Ground-state conditions that use the Hamiltonian: 4 electrons in 4 orbitals of aniline with its H8–N–C2–C3 dihedral at 150°

Aniline (C₆H₇N, SMILES Nc1ccccc1, with its heavy atoms numbered from the left), turned about its N–C2 bond so that the dihedral H8–N–C2–C3 is 150° (from 22°). Bond lengths in Å: C3–C4, C6–C7 1.38; C4–C5, C5–C6 1.39; C2–C7 1.40. We keep 4 electrons in 4 delocalized RHF/6-31G orbitals, named by their main parts, and freeze the other 46. Filled in the mean field: 1 = π(C4–C5–C6) + π(C2–C7–C6), 2 = π(C4–C5–C6) − π(C2–C7–C6). Empty: 3 = π*(C3–C4–C5) − π*(C5–C6–C7), 4 = π*(C3–C4–C5) + π*(C5–C6–C7).

H = Σ h_pq E_pq + ½ Σ (pq|rs)(E_pq E_rs − δ_qr E_ps), where E_pq = a_p†a_q + b_p†b_q, and a and b annihilate up and down electrons. Our bounds are for this finite model, defined by these rounded integrals, with h_pq = h_qp, (pq|rs) = (qp|rs) = (rs|pq) and all others zero. All energies are in millihartree.
h11 = −1354, h22 = −1181, h33 = −896, h44 = −837, h13 = −39, h14 = 3, h23 = −44, h24 = −40, h34 = 98
(11|11) = 383, (11|22) = 300, (11|33) = 315, (11|44) = 346, (22|22) = 323, (22|33) = 298, (22|44) = 321, (33|33) = 349, (33|44) = 323, (44|44) = 423
(12|12) = 72, (13|13) = 57, (14|14) = 58, (23|23) = 58, (24|24) = 59, (34|34) = 88
(11|12) = −4, (11|13) = 35, (11|14) = −18, (11|23) = 35, (11|24) = 27, (11|34) = −69, (22|12) = 4, (22|13) = −21, (22|14) = 25, (22|23) = 1, (22|24) = 6, (22|34) = 8, (33|12) = −10, (33|13) = 2, (33|14) = −24, (33|23) = −2, (33|24) = −25, (44|12) = 65, (44|13) = 33, (44|14) = 13, (44|23) = −31, (44|24) = 42
(12|13) = 26, (12|14) = 20, (12|23) = −46, (12|24) = 36, (12|34) = 29, (13|14) = −31, (13|23) = −8, (13|24) = 23, (13|34) = −33, (14|23) = 1, (14|24) = 29, (14|34) = 25, (23|24) = 6, (23|34) = −53, (24|34) = −23

We want to raise a lower bound on the energy E of the lowest singlet by using that it is an eigenstate, and not just any state. The variational 2-RDM (two-electron reduced density matrix) lower bound, or bootstrap, is a semidefinite program. Its unknowns are the one- and two-body moments (expectation values), and it minimizes ⟨H⟩ under conditions that the true state meets. The moments that it finds, the minimizer, need not be those of any state. They can be taken real, and averaged over spin rotations. They obey the sum rules ⟨N⟩ = 4, ⟨E_pq N⟩ = 4⟨E_pq⟩ and ⟨S²⟩ = 0, with ⟨b_p†a_q S₊⟩ = 0 since S₊ = Σ a_p†b_p annihilates a singlet. The usual conditions are ⟨O†O⟩ ≥ 0 for every O that removes two electrons (the P condition), adds two (Q) or moves one (G), and each splits into a singlet and a triplet block by the spin of O. We first tried the removal, attachment and spin-flip conditions below on top of P, Q and G, with thresholds just under the exact ones, but together they closed under 1% of the gap. So, to give them more to do, we start with P alone. At each step we try further conditions, going on to larger ones, up to a limit, if none gains much. We shortlist them by their results, and from that list keep the cheapest that gains at least two thirds as much as the best.

For orbital 1, say, n1 = E11, m1 = 2 − n1, S1 is its spin, and z1, s1 and d1 project on zero, single and double occupation. A configuration lists the number of electrons in each orbital. The upper bound comes from a trial state, here the lowest singlet eigenvector, at −3330.414. Its main configurations, with their weights rounded down, are 2200 97.2%, 2020 0.55%, 0220 0.37%, 0211 0.33%, 1111 0.32%, 2002 0.30%. Numbers are computed in floating point unless they are called proved. Proved bounds are rounded outwards. Unproved energies and gains can be off by 1 in their last digit, as we round them so that they add up. Working uses the printed numbers, an expectation value given without working uses the unrounded moments, and a 0 may be a small number rounded.

Erdahl's T1 condition is ⟨O†O + OO†⟩ ≥ 0 for any sum O of products of three annihilators. The three-body terms cancel.
If O takes the state into sectors whose energies are all at least E + Δ, then ⟨O†[H, O]⟩ ≥ Δ⟨O†O⟩. With O a combination of single annihilators (removal) or creators (attachment), this is a matrix condition on the two-body moments, as in the extended Koopmans theorem. For spin flips, O is a combination of the a_p†b_q, and we add the same inequality for O†, which cancels the three-body terms.

We need proved thresholds Δ. The trial state proves E ≤ −3330.413, and P, Q, G and all of T1 prove these bounds on the neighbouring sectors, all rounded outwards.
Removing an electron gives a doublet, at least −3004.362. So removal energies are at least −3004.362 − (−3330.413) ≥ 326.
Adding an electron gives a doublet, at least −3118.049. So attachment energies are at least −3118.049 − (−3330.413) ≥ 212.
Flipping a spin gives a triplet, at least −3139.792. So spin-flip energies are at least −3139.792 − (−3330.413) ≥ 190.

Step 1. P alone gives −3655.095, which leaves a gap of 324.681. We show a few of the moments, rounded, in units of 10⁻³. We mostly pick ones that differ a lot from the trial state's, or that a test below depends on.
moment | meaning | trial state | minimizer
m2 | holes in orbital 2 | 27 | 66
z1 | orbital 1 empty | 10 | 443
z2 | orbital 2 empty | 9 | 467
m1m2 | holes in orbital 1 times holes in orbital 2 | 8 | −886
S1·S2 | spin correlation of orbital 1 and orbital 2 | −3 | 687
E31 | an electron from orbital 1 to orbital 3 | 12 | −332
E21² | a pair from orbital 1 to orbital 2 | 12 | −2730
Against the trial state, the minimizer changes the terms of H that move no electrons by +41.43. Among the others, it saves most on moving a pair from orbital 1 to orbital 2 (−197.44).

The largest Δ at which each condition holds in the trial state is 334 for removal, 222 for attachment and 243 for spin flips, and in the minimizer 529, 141 and −22. That leaves out the eigenvectors of the right-hand side's matrix with eigenvalues under 0.0001.

At each step we search separately for broken removal, attachment and spin-flip inequalities, and reserve up to two numbered tests for them in this step, and up to one in each later step, even if other kinds of test promise more. To find the other numbered tests, we scan thousands of simple inequalities at the minimizer, and pick a few that it breaks, favouring short ones with a large estimated gain.

(1) This tests the energy of adding an electron to orbitals 1, 2 and 3, with O = a1† − a2† + 2 a3†. We write out the commutator's largest terms, with the moments as plain numbers, and add the others last.
⟨O†[H, O]⟩ = ⟨858 − 244 m1m2 − 457 z1 − 1358.5 m1 − 317 z2 + 895 E31m1 − 673 E32m2 + …⟩ = 858 − 244(−0.8863) − 457(0.4435) − 1358.5(0.113) − 317(0.4666) + 895(0.1595) − 673(−0.1519) + (−40.67) ≈ 774.47
⟨O†O⟩ = ⟨4 + ½ m1 + ½ m2 − 2 n3 + E21 − 2 E31 + 2 E32⟩ = 5.1239
With Δ = 212, ⟨O†[H, O]⟩ − Δ⟨O†O⟩ = 774.47 − 212(5.1239) ≈ −311.8, which is impossible. The trial state gives 95.74. Mixing in 311.8/407.54 ≈ 77% of the trial state would repair it, so alone it can close at most that much of the gap.

(2) This tests the energy of flipping a spin in orbitals 1 and 2, with O = a1†b2 + a2†b1.
⟨[O†, [H, O]]⟩ = ⟨106 E21² + 158 E12E32 − 166 z1 − 122 E12E42 + (212/3) S1·S2 + 53 m1m2 − 94 E21E31 + …⟩ = 106(−2.7301) + 158(0.504) − 166(0.4435) − 122(−0.4651) + (212/3)(0.6872) + 53(−0.8863) − 94(−0.4225) + 71.07 ≈ −114.26
⟨O†O + OO†⟩ = ⟨m1 + m2 − m1m2 + (4/3) S1·S2 − 2 E21²⟩ = 7.4419
With Δ = 190, ⟨[O†, [H, O]]⟩ − Δ⟨O†O + OO†⟩ = −114.26 − 190(7.4419) ≈ −1528.22, which is impossible. The trial state gives 10.19.

(3) An orbital that is empty or doubly occupied acts as a spin ½ (Anderson's pseudospin), which adding a pair flips. W = ¼[(n1 − 1)(n2 − 1) − (E12² + E21²)] is a product of the pseudospins of orbitals 1 and 2. It is ¼ or −¾ if neither is singly occupied, and otherwise 0. So W ≤ ¼(1 − s1).
⟨¼(1 − s1) − W⟩ = ⟨¼ m2 + ½ z1 − ¼ m1m2 + ½ E21²⟩ = ¼(66) + ½(443) − ¼(−886) + ½(−2730) = −905.5, which is impossible. The trial state gives 16.1.

T2 is like T1, but for products of a creator followed by two annihilators. Three sets in braces give the orbitals for each of O's three factors. Doublet or quartet limits O to that spin.
A condition's cost is its number of Lagrange multipliers: one for an equation or inequality, and r(r + 1)/2 for each spin block with r rows, which makes 424 for P, Q and G. Its least eigenvalue is that of its matrix at the current minimizer, in the moments' units, with a row for each distinct product of operators. Its gain is the rise in the bound when we add it and solve again.
To search for good orbitals for a type of condition, we estimate the gains of many choices, solve with up to three of the most promising, and list the best. Other candidates may just take the orbitals of a numbered test. In all we solve with 15 conditions, and list 12.
condition | cost | least eigenvalue | gain
(2) alone | 1 | – | 133.769
(1) alone | 1 | – | 18.723
(3) alone | 1 | – | 135.968
quartet T2 on {1}†{1,4}{3,4} | 6 | −471 | 77.616
removal energies ≥ 326 | 10 | – | 0.000
attachment energies ≥ 212 | 10 | – | 34.002
triplet Q | 21 | 0 | 0.000
T1 on {3}{1,3}{1,2,4} | 39 | −930 | 172.372
singlet Q | 55 | −995 | 302.627
triplet G | 136 | −998 | 307.853
singlet G | 136 | −1995 | 318.156
spin-flip energies ≥ 190 | 136 | – | 256.474
We keep singlet Q, and the gap falls to 22.054.

Step 2.
moment | meaning | trial state | minimizer
z2 | orbital 2 empty | 9 | 27
m1m2 | holes in orbital 1 times holes in orbital 2 | 8 | 88
n3n4 | electrons in orbital 3 times electrons in orbital 4 | 8 | 87
S3·S4 | spin correlation of orbital 3 and orbital 4 | −3 | 7
E31E42 | electrons from orbital 1 to orbital 3 and from orbital 2 to orbital 4 | −113 | −514
With K = n3 + n4 electrons excited, ⟨K(K − 1)⟩/⟨K⟩ would be 1 for double excitations alone. It is 1.00 in the trial state and 2.81 in the minimizer, whose excitations come in larger bunches.

T2′ extends T2 by letting each of its two squares add its own single annihilators, on any of the same orbitals, to O.
(4) This tests the amplitude for moving two electrons from orbitals 1 and 2 to orbitals 3 and 4 with the T2′ operators u = a2E24, v = E21a3 and w = E31a2, writing (u,v) for ⟨u†v + vu†⟩.
(u,u) = ⟨m2 − z2 − 2 S2·S4⟩ = 51 − 27 − 2(−1) = 26
(v,v) = ⟨m1 − ½ m1m2 − ½ m1n3 + ½ m2n3 − 2 S1·S2⟩ = 49 − ½(88) − ½(95) + ½(98) − 2(7) = −7.5, which is already impossible
(w,w) = ⟨2 − m1 − m2 − n3 + ½ m1m2 + ½ m1n3 + ½ m2n3 − 2 S1·S3⟩ = 2000 − 49 − 51 − 52 + ½(88) + ½(95) + ½(98) − 2(−2) = 1992.5
(u,v) = ⟨½ E41E23⟩ = ½(−2) = −1
(u,w) = ⟨E31E42⟩ = −514
(v,w) = ⟨−½ E32²⟩ = −½(−236) = 118
For O = 5u − 2v + w, (O,O) = 25(26) + 4(−7.5) + 1992.5 − 20(−1) + 10(−514) − 4(118) = −2979.5, which is impossible. The trial state gives 1234.

(5) The spin of orbital 3 can couple to orbital 4 only while that holds one electron, and S3·S4 is −¾ in a singlet and ¼ in a triplet. So S3·S4 ≤ ¼ s4.
⟨¼ s4 − S3·S4⟩ = ¼(−5) − 7 = −8.25, which is impossible. The trial state gives 5.2. So alone it can close at most 8.25/13.45 ≈ 61% of the gap.

The stability condition is ⟨[O†, [H, O]]⟩ ≥ 0 for every combination O of the E_pq, which keeps N and S and so can't lower the energy.
We solve with 15 conditions, and list 12.
condition | cost | least eigenvalue | gain
(5) alone | 1 | – | 0.559
removal energies ≥ 326 | 10 | – | 0.000
attachment energies ≥ 212 | 10 | – | 0.000
(5) for every choice of orbitals | 12 | – | 1.098
triplet Q | 21 | 0 | 0.000
quartet T2 on {2,4}†{1,4}{3,4} | 21 | −16 | 5.861
(4) for every choice of orbitals | 24 | – | 9.234
T1 on {2}{2,3}{1,2,4} | 31 | −35 | 12.656
triplet G | 136 | −56 | 12.363
singlet G | 136 | −94 | 15.875
spin-flip energies ≥ 190 | 136 | – | 1.693
stability condition | 136 | – | 0.000
The last addition has cut the gain of attachment energies ≥ 212 from 34.002 to 0.000. We keep T1 on {2}{2,3}{1,2,4}, and the gap falls to 9.398.

Step 3. The unit is now 10⁻⁴.
moment | meaning | trial state | minimizer
z1 | orbital 1 empty | 103 | 191
m1m2 | holes in orbital 1 times holes in orbital 2 | 77 | 500
n3n4 | electrons in orbital 3 times electrons in orbital 4 | 80 | 488
E41E32 | electrons from orbital 1 to orbital 4 and from orbital 2 to orbital 3 | 463 | 2651
E41E42 | electrons from orbital 1 to orbital 4 and from orbital 2 to orbital 4 | −722 | −1118
⟨K(K − 1)⟩/⟨K⟩ is 2.08, against 1.00 in the trial state.

(6) This tests the amplitude for moving two electrons from orbitals 1 and 2 to orbitals 3 and 4 with the T2′ operators u = a1E14, v = E23a1, w = m1a4 and x = E32a1.
(u,u) = ⟨m1 − z1 − 2 S1·S4⟩ = 153
(v,v) = ⟨m1 − ½ m1m2 − ½ m1n3 + ½ m2n3 − 2 S2·S3⟩ = 190
(w,w) = ⟨m1 + 2 z1⟩ = 755
(x,x) = ⟨2 − m1 − m2 − n3 + ½ m1m2 + ½ m1n3 + ½ m2n3 − 2 S2·S3⟩ = 19804
(u,v) = ⟨E41E23⟩ = 45
(u,w) = ⟨½ m1 + z1⟩ = 377
(u,x) = ⟨E41E32⟩ = 2651
(v,w) = ⟨½ E41E23⟩ = 22
(v,x) = ⟨E32²⟩ = −1673
(w,x) = ⟨½ E41E32⟩ = 1326
For O = 11u − 4v − 4w − x, (O,O) = 121(153) + 16(190) + 16(755) + 19804 − 88(45) − 88(377) − 22(2651) + 32(22) + 8(−1673) + 8(1326) = −44093, which is impossible. The trial state gives 12196. So alone it can close at most 44093/56289 ≈ 78% of the gap.

We solve with 13 conditions, and list 10.
condition | cost | least eigenvalue | gain
(6) alone | 1 | – | 2.923
removal energies ≥ 326 | 10 | – | 0.000
attachment energies ≥ 212 | 10 | – | 0.000
(6) with any coefficients | 10 | −374 | 2.986
triplet Q | 21 | 0 | 0.000
quartet T2 on {2,3}†{2,4}{3,4} | 21 | −73 | 0.987
T1 on {1}{1,3}{1,2,4} | 31 | −143 | 3.365
triplet G | 136 | −287 | 4.398
spin-flip energies ≥ 190 | 136 | – | 0.041
singlet G | 136 | −357 | 4.525
We keep T1 on {1}{1,3}{1,2,4}, and the gap falls to 6.033.

Step 4.
moment | meaning | trial state | minimizer
d4 | orbital 4 doubly occupied | 89 | 126
m1m2 | holes in orbital 1 times holes in orbital 2 | 77 | 446
n3n4 | electrons in orbital 3 times electrons in orbital 4 | 80 | 462
E31E42 | electrons from orbital 1 to orbital 3 and from orbital 2 to orbital 4 | −1134 | −2110
E41E32 | electrons from orbital 1 to orbital 4 and from orbital 2 to orbital 3 | 463 | 1651
Against the trial state, the minimizer changes the terms of H that move no electrons by +6.44. Among the others, it saves most on moving two electrons from orbitals 1 and 2 to orbitals 3 and 4 (−4.25), then two electrons from orbital 1 to orbitals 3 and 4 (−2.69), then two electrons from orbitals 1 and 2 to orbital 4 (−1.74).
⟨K(K − 1)⟩/⟨K⟩ is 2.01, against 1.00 in the trial state.

(7) This tests the amplitude for moving two electrons from orbitals 1 and 2 to orbitals 3 and 4 with the T2 operators u = E42a4, v = n4a2 and w = E13a4.
(u,u) = ⟨n4 − d4 − 2 S2·S4⟩ = 250
(v,v) = ⟨n4 + 2 d4⟩ = 563
(w,w) = ⟨2 − m1 − n3 − n4 + ½ m1n3 + ½ m1n4 + ½ n3n4 − 2 S1·S3⟩ = 19801
(u,v) = ⟨−½ n4 − d4⟩ = −281
(u,w) = ⟨E31E42⟩ = −2110
(v,w) = ⟨−½ E31E42⟩ = 1055
For O = 12u + 4v + w, (O,O) = 144(250) + 16(563) + 19801 + 96(−281) + 24(−2110) + 8(1055) = −4367, which is impossible. The trial state gives 13627. So alone it can close at most 4367/17994 ≈ 24% of the gap.

We solve with 14 conditions, and list 10.
condition | cost | least eigenvalue | gain
(7) alone | 1 | – | 0.326
removal energies ≥ 326 | 10 | – | 0.001
attachment energies ≥ 212 | 10 | – | 0.000
T1 on {2}{1,3}{1,3} | 11 | −19 | 0.055
quartet T2 on {2,4}†{1,4}{3,4} | 21 | −31 | 0.559
triplet Q | 21 | 0 | 0.000
(7) for every choice of orbitals | 24 | – | 0.326
triplet G | 136 | −174 | 1.970
singlet G | 136 | −143 | 1.436
spin-flip energies ≥ 190 | 136 | – | 0.000
We keep triplet G, and the gap falls to 4.063.

Step 5.
moment | meaning | trial state | minimizer
m2 | holes in orbital 2 | 269 | 355
n3 | electrons in orbital 3 | 295 | 415
E12E43 | electrons from orbital 2 to orbital 1 and from orbital 3 to orbital 4 | −1 | 157
E21E43 | electrons from orbital 1 to orbital 2 and from orbital 3 to orbital 4 | −153 | −223
E41E32 | electrons from orbital 1 to orbital 4 and from orbital 2 to orbital 3 | 463 | 1482
⟨K(K − 1)⟩/⟨K⟩ is 1.21, against 1.00 in the trial state.

(8) This tests the amplitude for moving two electrons from orbitals 1 and 3 to orbitals 2 and 4 with the T2 operators u = E12a4, v = E21a4, w = E34a4 and x = E43a4.
(u,u) = ⟨m2 − ½ m1m2 + ½ m1n4 − ½ m2n4 − 2 S1·S2⟩ = 357
(v,v) = ⟨m1 − ½ m1m2 − ½ m1n4 + ½ m2n4 − 2 S1·S2⟩ = 268
(w,w) = ⟨½ n3 + d4 − ½ n3n4⟩ = 245
(x,x) = ⟨n4 − d4 − 2 S3·S4⟩ = 203
(u,v) = ⟨E21²⟩ = 180
(u,w) = ⟨½ E12E43⟩ = 79
(u,x) = ⟨E21E43⟩ = −223
(v,w) = ⟨½ E21E43⟩ = −111
(v,x) = ⟨E12E43⟩ = 157
(w,x) = ⟨½ E43²⟩ = 72
For O = u − v − w + x, (O,O) = 357 + 268 + 245 + 203 − 2(180) − 2(79) + 2(−223) + 2(−111) − 2(157) − 2(72) = −571, which is impossible. The trial state gives 202. So alone it can close at most 571/773 ≈ 74% of the gap.

We solve with 12 conditions, and list 9.
condition | cost | least eigenvalue | gain
(8) alone | 1 | – | 0.920
removal energies ≥ 326 | 10 | – | 0.000
attachment energies ≥ 212 | 10 | – | 0.000
triplet Q | 21 | 0 | 0.000
quartet T2 on {3,4}†{1,4}{3,4} | 21 | −31 | 0.865
(8) for every choice of orbitals | 24 | – | 0.920
T1 on {1,2}{3,4}{3,4} | 39 | −60 | 1.948
spin-flip energies ≥ 190 | 136 | – | 0.000
singlet G | 136 | −194 | 3.147
The last addition has raised the gain of singlet G from 1.436 to 3.147. We keep singlet G, and the gap falls to 0.916.

How much does the threshold matter? The least spin-flip energy, from the sectors' lowest eigenvalues, is 242.5. We impose the spin-flip condition with several thresholds, valid or not.
Δ | bound at the start | with our other additions
−10 | −3629.627 | −3331.330
190 | −3398.621 | −3331.330
247 | −3374.436 | −3331.308
292 | over 100 above the trial state | over 100 above the trial state
342 | over 100 above the trial state | over 100 above the trial state
From Δ = 292 on, a result lies above the trial state's −3330.414. So a threshold that is only guessed can give a false bound.

Our five additions cost 389. Leaving out each addition in turn would lose 2.120, 0.323, 0.017, 3.681 and 3.147. For comparison, P, Q and G leave 1.326 alone, or 0.000 with all of T2′.

For the conditions that we kept, the Lagrange multipliers write H as a constant plus terms with nonnegative expectation values (a sum-of-squares certificate, too long to print). Rounding them and the trial state, checking in exact arithmetic and rounding the result outwards proves −3331.331 ≤ E ≤ −3330.413.
Evaluating the certificate in the trial state shows where the remaining gap is, rounded so as to add up: 0.358 in P, 0.138 in singlet Q, 0.051 in T1 on {2}{2,3}{1,2,4}, 0.076 in T1 on {1}{1,3}{1,2,4}, 0.123 in triplet G and 0.170 in singlet G.